A donor off centre in a square quantum well in a magnetic field

An electron between hard walls at z = 0 and 1 has H = ½(p + A)² − 1/r, with r measured from z = 0.375 on the axis, and A = (−y, x), in effective atomic units. In the continuum, enclose E, the lowest level with L_z = −1, measured from ½π² + 1.

Bounds are rounded outwards (lower ones down, upper ones up), with the costs Δ rounded down, and θ and the lowest K up. Percentages come from the printed bounds, and the one after “at most” is rounded up.

With ρ the distance in the plane, 1/r ≤ 1/ρ, and dropping the diamagnetic term gives the two-dimensional level n = 3/2, E ≥ −2/9 − 2, the last term being B(L_z − 1)/2.

Subband n is sin(nπz). The next six subbands, 2, 3, 4, 5, 6 and 7, cost 3, 8, 15, 24, 35 and 48 times ½π² more than the lowest, or at least Δ = 14.8, 39.4, 74, 118, 172 and 236. Hydrogen's ground state and the diamagnetic inequality give ⟨1/r⟩ ≤ √(2⟨K⟩) for the whole kinetic energy K. The ratio of that bound to K's excess over the threshold falls as K grows. So in the higher subbands it is greatest at their lowest K, about 20.8, where it's √41.6/14.8 ≤ θ = 0.44. So 0.56Δ is left after the attraction. Let V(ρ) be the elements of 1/r from the lowest subband, with V₁ the diagonal one. Keeping that subband alone, the planar well of depth V₁ bounds E from above. Completing a square with each higher subband's remaining cost gives the deeper well W = V₁ + ΣV²/(0.56Δ), which bounds it from below. The table shows three of the V. Its W sums five, unrounded, and charges the rest of the variance to the sixth Δ.
ρ | 1/ρ | V₁ | V to 2 | V to 3 | V to 4 | variance of 1/r | W | 2.13/ρ − 1.646 + 0.5ρ²
0.04 | 25.0 | 8.71 | 3.7 | −2.3 | −3.5 | 42 | 11.0 | 51.6
0.06 | 16.7 | 7.38 | 2.8 | −1.8 | −2.4 | 20 | 8.64 | 33.9
0.1 | 10.0 | 5.77 | 1.8 | −1.2 | −1.2 | 6.3 | 6.25 | 19.7
0.2 | 5.00 | 3.80 | 0.73 | −0.51 | −0.31 | 0.89 | 3.88 | 9.02
0.3 | 3.33 | 2.83 | 0.36 | −0.27 | −0.098 | 0.21 | 2.85 | 5.50
0.4 | 2.50 | 2.24 | 0.20 | −0.15 | −0.035 | 0.065 | 2.25 | 3.76
0.7 | 1.43 | 1.37 | 0.052 | −0.042 | −0.0017 | 0.0045 | 1.37 | 1.64
1 | 1.00 | 0.978 | 0.020 | −0.016 | 3.6e-4 | 6.7e-4 | 0.978 | 0.984
2 | 0.500 | 0.497 | 0.0027 | −0.0023 | 1.7e-4 | 1.3e-5 | 0.497 | 1.42
3 | 0.333 | 0.332 | 8.2e-4 | −6.9e-4 | 5.9e-5 | 1.2e-6 | 0.332 | 3.56
The last column is proved to exceed W, so E ≥ −2 + 1.646 − 2.13²/(2·1.5²) ≥ −1.363. The mean squared separation along z is 1·(19/192 − 0.5/π²) ≈ 0.048298, so far out V₁ ≈ 1/ρ − 0.0241/ρ³.

Fine staircases put V₁'s level between −0.91666 and −0.91638, so E ≤ −0.91638. All the V² add up to the variance of 1/r in the lowest subband, so W's sum can stop after a few terms, with the remainder charged to the next Δ:
terms | next Δ | lower | gap/binding | seconds
0 | 14.8 | −0.91810 | 0.19% | 0.5
1 | 39.4 | −0.91771 | 0.15% | 0.5
2 | 74 | −0.91768 | 0.14% | 0.5
3 | 118 | −0.91767 | 0.14% | 0.5
5 | 236 | −0.91767 | 0.14% | 0.5
So one subband misses at most 0.15% of the binding energy, which is taken at the upper bound. The staircases' own error is 22% of the last gap.

The one-subband state has ⟨ρ⟩ ≈ 1.18 and ⟨V₁⟩ ≈ 0.979, and ⟨V²⟩/Δ is 0.0066/14.8 ≈ 4.5e-4 for 2, 0.0035/39.4 ≈ 8.9e-5 for 3, 0.0012/74 ≈ 1.6e-5 for 4, 5.4e-5/118 ≈ 4.6e-7 for 5 and 1.2e-4/172 ≈ 7.0e-7 for 6 (uncertified).

Moving the donor (at the centre only odd n couple):
its z | θ | lower | upper | gap/binding
0.5 | 0.25 | −0.927857 | −0.927299 | 0.060%
0.375 | 0.44 | −0.91767 | −0.91638 | 0.14%
0.25 | 0.44 | −0.88888 | −0.88681 | 0.23%
0.125 | 0.44 | −0.84784 | −0.84582 | 0.24%
0 | 0.44 | −0.80199 | −0.80036 | 0.20%
−0.25 | 0.44 | −0.71202 | −0.71098 | 0.15%